Choosing moments to bound the energy of cyclooctatetraene in the Pariser–Parr–Pople model

The molecule is C₈H₈, with the SMILES C1=CC=CC=CC=C1. Its eight carbons, numbered in that order, have one π orbital each, and the eight bonds are 1–2–…–8 and 1–8. The Hamiltonian is H = −t Σ hᵢⱼ + U Σ nᵢ↑nᵢ↓ + Σ Vᵢⱼ(nᵢ − 1)(nⱼ − 1), where hᵢⱼ = Σσ (c†ᵢσ cⱼσ + h.c.) hops along a bond. Here t = 2.4 eV and U = 8 eV. The geometry is idealized as flat, with bonds of 1.4 Å and regular rings. The last sum has each pair of atoms once. At r Å apart, Vᵢⱼ is the screened form U/(2√(1 + 0.6117r²)) rounded to 0.01 eV, which at the shortest distances gives 2.70 eV at 1.40 Å, 1.77 eV at 2.59 Å and 1.42 eV at 3.38 Å.

E₀ is the lowest energy of this finite lattice model with eight π electrons. Which of 10 families of constraints raise a lower bound on it most cheaply?

Bounds are rounded outwards (lower ones down, upper ones up), and in the table of candidates, shares between 1.5% and 2% are rounded down. Unless stated otherwise, gaps and percentages come from the printed numbers.

The Hückel levels are ±4.800, ±3.394 (twice) and 0 (twice) eV, so eight free electrons leave an open shell, with two in the two orbitals at 0 eV, at a total of −23.18 eV. With the interaction, the best determinant found, which breaks spin symmetry with |n↑ − n↓| up to 0.53, gives E₀ ≤ −13.729 eV, and a Lanczos vector of spin 0 over 4900 determinants gives E₀ ≤ −14.998 eV. Their difference, 1.269 eV, serves as the correlation energy.

A ground state makes the matrix ⟨A†B⟩ positive semidefinite for A, B in any list of operators, and has ⟨A†(Σnᵢ − 8)⟩ = 0, so the least ⟨H⟩ under these conditions is a lower bound. The first list has 1, cᵢσ, nᵢ, nᵢ↑nᵢ↓, cᵢ↑cᵢ↓, the spins Sᵢ and their adjoints. Averaging over spin rotations, particle–hole conjugation and the 16 permutations of the atoms that preserve H leaves 19 unknown moments, and the bound is −23.177 eV, which up to rounding is no better than dropping the interaction. No state has the optimal moments found. They make atom 1 empty, single and double with probabilities p₀ = 0.000, p₁ = 1.000 and p₂ = 0.000, for which Cauchy–Schwarz limits √(⟨h₁₂⟩² + ⟨h₁₈⟩²) to √(8p₁)(√p₀ + √p₂) = 0.00, yet they have √(1.207² + 1.207²) = 1.71.

At atom 1 the equations of motion are
  [c₁↑, H] = −2.4c₂↑ − 2.4c₈↑ + 8n₁↓c₁↑ + φc₁↑,
  [n₁↓c₁↑, H] = 8n₁↓c₁↑ + φn₁↓c₁↑ − 2.4(n₁↓c₂↑ − S⁻₁c₂↓ + c†₂↓c₁↑c₁↓) − 2.4(n₁↓c₈↑ − S⁻₁c₈↓ + c†₈↓c₁↑c₁↓),
where φ = 2.7(n₂ − 1) + 2.7(n₈ − 1) + 1.77(n₃ − 1) + 1.77(n₇ − 1) + … is the potential of the other atoms.
They suggest some of these 10 candidates, each taken together with adjoints, spin-rotated images and i ↔ j:
- Hubbard operators: nᵢ↓cᵢ↑ on the 8 atoms
- bond hops: c†ᵢσ cⱼσ′ on the 8 bonds
- spin-dressed electrons: Sᶻᵢcⱼ↑ + S⁻ᵢcⱼ↓ on the 8 bonds
- charge-dressed electrons: nᵢcⱼ↑ on the 8 bonds
- pair-dressed holes: c†ⱼ↓cᵢ↑cᵢ↓ on the 8 bonds
- spin twists: Sᵢ×Sⱼ on the 8 bonds
- spin-dressed Hubbard operators: Sᶻᵢ(nⱼ↓ − ½)cⱼ↑ + S⁻ᵢ(nⱼ↑ − ½)cⱼ↓ on the 8 bonds
- distant spin dressings: Sᶻᵢcₖ↑ + S⁻ᵢcₖ↓ on the 8 pairs i, k two bonds apart
- distant hops: c†ᵢσ cₖσ′ on the 8 pairs i, k two bonds apart
- three-site density matrices: ρ ⪰ 0 on the 8 connected triples

Each round tries every candidate left. The table gives the share of the remaining gap that it closes, and in brackets the moments that it adds. Of those that close at least 2% and a third of the round's largest share, the best per added moment is kept. A row ends when its family is kept. We stop after six rounds. Figures for sets whose bounds aren't printed use unrounded values.

candidate | round 1 | round 2 | round 3 | round 4 | round 5 | round 6
Hubbard operators | 72% (4)
bond hops | 74% (18) | 29% (18) | 47% (17)
spin-dressed electrons | 0% (9) | 36% (11)
charge-dressed electrons | 43% (9) | 36% (11) | 43% (16) | 13% (15) | 10% (13) | 8% (13)
pair-dressed holes | 39% (8) | 3% (11) | 1% (17) | 5% (15) | 10% (13) | 8% (13)
spin twists | 0% (4) | 0% (4) | 3% (4) | 4% (7) | 5% (6)
spin-dressed Hubbard operators | 0% (10) | 7% (11) | 1.9% (16) | 1% (16) | 5% (13) | 4% (13)
distant spin dressings | 0% (9) | 27% (12) | 7% (18) | 7% (17) | 3% (17) | 1.5% (17)
distant hops | 0% (23) | 0% (22) | 4% (20) | 10% (17) | 3% (17) | 1.9% (17)
three-site density matrices | 63% (24) | 32% (22) | 48% (19) | 23% (16)

round | added | moments | largest block | seconds for the kept set | E₀ ≥ | gap/correlation energy
1 | Hubbard operators | 23 | 4 | 0.02 | −17.286 | 180%
2 | spin-dressed electrons | 34 | 8 | 0.03 | −16.458 | 115%
3 | bond hops | 51 | 8 | 0.03 | −15.768 | 61%
4 | three-site density matrices | 67 | 8 | 0.06 | −15.589 | 47%
5 | spin twists | 73 | 8 | 0.05 | −15.559 | 44%
6 | charge-dressed electrons | 86 | 12 | 0.05 | −15.514 | 41%

The spin-dressed electrons work together with the Hubbard operators: they raise the bound by under 0.001 eV in round 1, but by 0.828 eV in round 2. Once the Hubbard operators are in, the gain from bond hops falls from 6.067 eV to 0.673 eV. Leaving one family out of the final set multiplies its gap by 1.40 (Hubbard operators), 2.1 (spin-dressed electrons), 1.24 (bond hops), 1.27 (three-site density matrices), 1.03 (spin twists) and 1.09 (charge-dressed electrons).

Here are some uncertified moments of the optima found, beside the symmetry-averaged trial state's. Spin correlations are left out where the energy needn't fix them yet.

moment | round 1 | round 2 | round 6 | trial state
⟨n₁↑n₁↓⟩ | 0.133 | 0.145 | 0.142 | 0.144
⟨h₁₂⟩ | 1.156 | 1.137 | 1.121 | 1.106
⟨S₁·S₂⟩ | – | −0.332 | −0.290 | −0.283

The mean occupations per one-electron orbital, each rounded on its own, are:

level | round 1 | round 2 | round 6 | trial state
−4.800 | 1.972 | 1.944 | 1.927 | 1.937
−3.394 | 1.947 | 1.940 | 1.929 | 1.901
0.000 | 1.000 | 1.000 | 1.000 | 1.000
3.394 | 0.053 | 0.060 | 0.071 | 0.099
4.800 | 0.028 | 0.055 | 0.073 | 0.063

With the multipliers checked in interval arithmetic, the families kept give −15.514 ≤ E₀ ≤ −14.998 eV. For the plain Hubbard model on the same graph, in units of t, here is the bracket with the first list and Hubbard operators, and the share of it that one more family closes.

model | Hubbard, U = 1t | Hubbard, U = 2t | Hubbard, U = 4t
E₀ ≤ | −7.952 | −6.568 | −4.603
E₀ ≥ | −8.276 | −7.124 | −5.401
bond hops | 0% | 0% | 0%
spin-dressed electrons | 66% | 63% | 57%
charge-dressed electrons | 4% | 8% | 15%
pair-dressed holes | 3% | 5% | 6%
spin twists | 0% | 0% | 0%
spin-dressed Hubbard operators | 6% | 12% | 26%
distant spin dressings | 53% | 47% | 36%
distant hops | 0% | 0% | 0%
three-site density matrices | 4% | 12% | 25%